Lowest level of a polyomino of 18 squares with repulsive walls

A B C D · E F
· G H I J K ·
L M N O P · ·
Q R · · · · ·

In the union of these 18 unit squares, a particle has the energy ∫|∇ψ|² + ∮αψ², so that ∂ψ/∂n + αψ = 0 on the boundary. Here α = 3 on every wall. Bound the lowest eigenvalue λ, in the continuum. Also bound s = ∫ψ² over the walls with α = 3, for the normalized ground state.

Bounds are rounded outwards (lower ones down, upper ones up). Gaps and the bounds on s come from the printed numbers.

A constant ψ gives λ ≤ (3×26)/18 = 13/3. Along a straight run of squares, the energy per unit probability is at least the lowest level of an interval with the same length and end coefficients.

direction | runs | length | α at the ends | level ≥
along x | ABCD | 4 | 3, 3 | 0.455
along x | EF, QR | 2 | 3, 3 | 1.421
along x | GHIJK, LMNOP | 5 | 3, 3 | 0.308
along y | A, F | 1 | 3, 3 | 3.906
along y | BGMR | 4 | 3, 3 | 0.455
along y | CHN, DIO | 3 | 3, 3 | 0.741
along y | EK, JP, LQ | 2 | 3, 3 | 1.421

No square's two runs are cheaper than G's, so slicing gives λ ≥ 0.763.

From above, try a piecewise bilinear ψ with these corner values:

 0  2  5  5  1  0  0  0
 0  5 17 18  7  1  1  0
 0  6 18 19 13  3  0  ·
 2  7  6  6  4  1  ·  ·
 1  2  0  ·  ·  ·  ·  ·

Summed over A to R, ∫|∇ψ|² = (96 + 756 + 940 + 928 + 6 + 4 + 870 + 12 + 532 + 496 + 24 + 196 + 532 + 940 + 838 + 484 + 124 + 196)/6 = 1329 and ∫ψ² = (156 + 2250 + 5026 + 2614 + 12 + 4 + 5196 + 11670 + 7570 + 1540 + 66 + 604 + 3304 + 5872 + 4384 + 1222 + 382 + 604)/36 = 4373/3. The integral of ψ² is 703/3 where α = 3. So λ ≤ 6096/4373 ≤ 1.395.

Hersch's method gives each shared edge its own number p, and adds p∫ψ² over that edge to the energy on one side and −p∫ψ² on the other, which changes nothing in total. Each square then separates into intervals with these Robin coefficients at their ends (α at walls), and λ is at least the lowest square's level. The table gives each interval's two coefficients and its ground state, with rounded constants and coordinates measured within the square, and adds up the exact levels, each rounded down.

square | x ends: ground state | y ends: ground state | level ≥
A | (3, −1.67): sinh(1.63x + 0.61) | (3, 3): sin(1.98y + 0.58) | −2.667 + 3.906 = 1.239
B | (1.67, −0.4): sin(0.648x + 0.37) | (−0.35, 3): sin(0.909(1−y) + 0.29) | 0.419 + 0.826 = 1.245
C | (0.4, 0.25): cos(0.782x − 0.47) | (−0.45, 3): sin(0.797(1−y) + 0.26) | 0.611 + 0.635 = 1.246
D | (−0.25, 3): sin(1.00(1−x) + 0.32) | (−0.65, 3): sin(0.472(1−y) + 0.16) | 1.007 + 0.222 = 1.229
E | (3, 1.67): sin(1.79x + 0.54) | (−1.46, 3): sinh(1.40(1−y) + 0.50) | 3.189 − 1.950 = 1.239
F | (−1.67, 3): sinh(1.63(1−x) + 0.61) | (3, 3): sin(1.98y + 0.58) | −2.667 + 3.906 = 1.239
G | (3, −0.35): sin(0.909x + 0.29) | (0.09, 0.35): cos(0.640y − 0.14) | 0.826 + 0.409 = 1.235
H | (0.35, 0.22): cos(0.735x − 0.44) | (0.29, 0.45): cos(0.832y − 0.34) | 0.540 + 0.691 = 1.231
I | (−0.22, 0.89): cos(0.621x + 0.34) | (0.29, 0.65): cos(0.920y − 0.31) | 0.385 + 0.846 = 1.231
J | (−0.89, 1.41): sinh(0.794(1−x) + 0.64) | (0.31, 3): sin(1.37(1−y) + 0.43) | −0.631 + 1.867 = 1.236
K | (−1.41, 3): sinh(1.34(1−x) + 0.48) | (3, 1.46): sin(1.74y + 0.53) | −1.789 + 3.035 = 1.246
L | (3, −1.07): sinh(0.891x + 0.31) | (0.45, 3): sin(1.43(1−y) + 0.44) | −0.795 + 2.046 = 1.251
M | (1.07, −0.15): cos(0.759x − 0.95) | (1.08, −0.09): cos(0.815y − 0.92) | 0.575 + 0.663 = 1.238
N | (0.15, 0.16): cos(0.550x − 0.27) | (3, −0.29): sin(0.968y + 0.31) | 0.302 + 0.936 = 1.238
O | (−0.16, 0.6): cos(0.547x + 0.28) | (3, −0.29): sin(0.968y + 0.31) | 0.299 + 0.936 = 1.235
P | (−0.6, 3): sin(0.574(1−x) + 0.19) | (3, −0.31): sin(0.949y + 0.31) | 0.330 + 0.900 = 1.230
Q | (3, −0.47): sin(0.772x + 0.25) | (3, −0.45): sin(0.797y + 0.26) | 0.596 + 0.635 = 1.231
R | (0.47, 3): sin(1.44(1−x) + 0.45) | (3, −1.08): sinh(0.906y + 0.31) | 2.071 − 0.822 = 1.249

Hence λ ≥ 1.229, set by D. Subdividing tightens this. Each row below uses the optimal p on its grid for the lower bound, and Rayleigh–Ritz with piecewise biquadratic functions for the upper one. Graded parts grow as 1:3:5:… from both ends.

parts per side | numbers p | functions | lower | upper | gap/upper | time
1 | 23 | 99 | 1.236 | 1.269 | 2.6% | 7 ms
2 equal | 118 | 341 | 1.253 | 1.266 | 1.0% | 20 ms
4 graded | 524 | 1257 | 1.2610 | 1.2645 | 0.28% | 40 ms
8 graded | 2200 | 4817 | 1.26338 | 1.26429 | 0.072% | 0.2 s
16 graded | 9008 | 18849 | 1.26404 | 1.26428 | 0.019% | 0.9 s

If α = 3 is changed to β, the old ground state shows that the new level is at most 1.26428 + (β − 3)s.

β | lower | upper | hence
1.5 | 0.96054 | 0.96077 | s ≤ 0.203
2.7 | 1.2206 | 1.2210 | s ≤ 0.146
3.3 | 1.3016 | 1.3022 | s ≥ 0.124
4.5 | 1.4150 | 1.4156 | s ≥ 0.100

The best biquadratic trial state has s = 0.135, with 30.9% along the bottom of NOP, 23.9% along the top of ABCD, 13.7% along the left of G, 8.1% along the right of D and 23.4% along the other 14.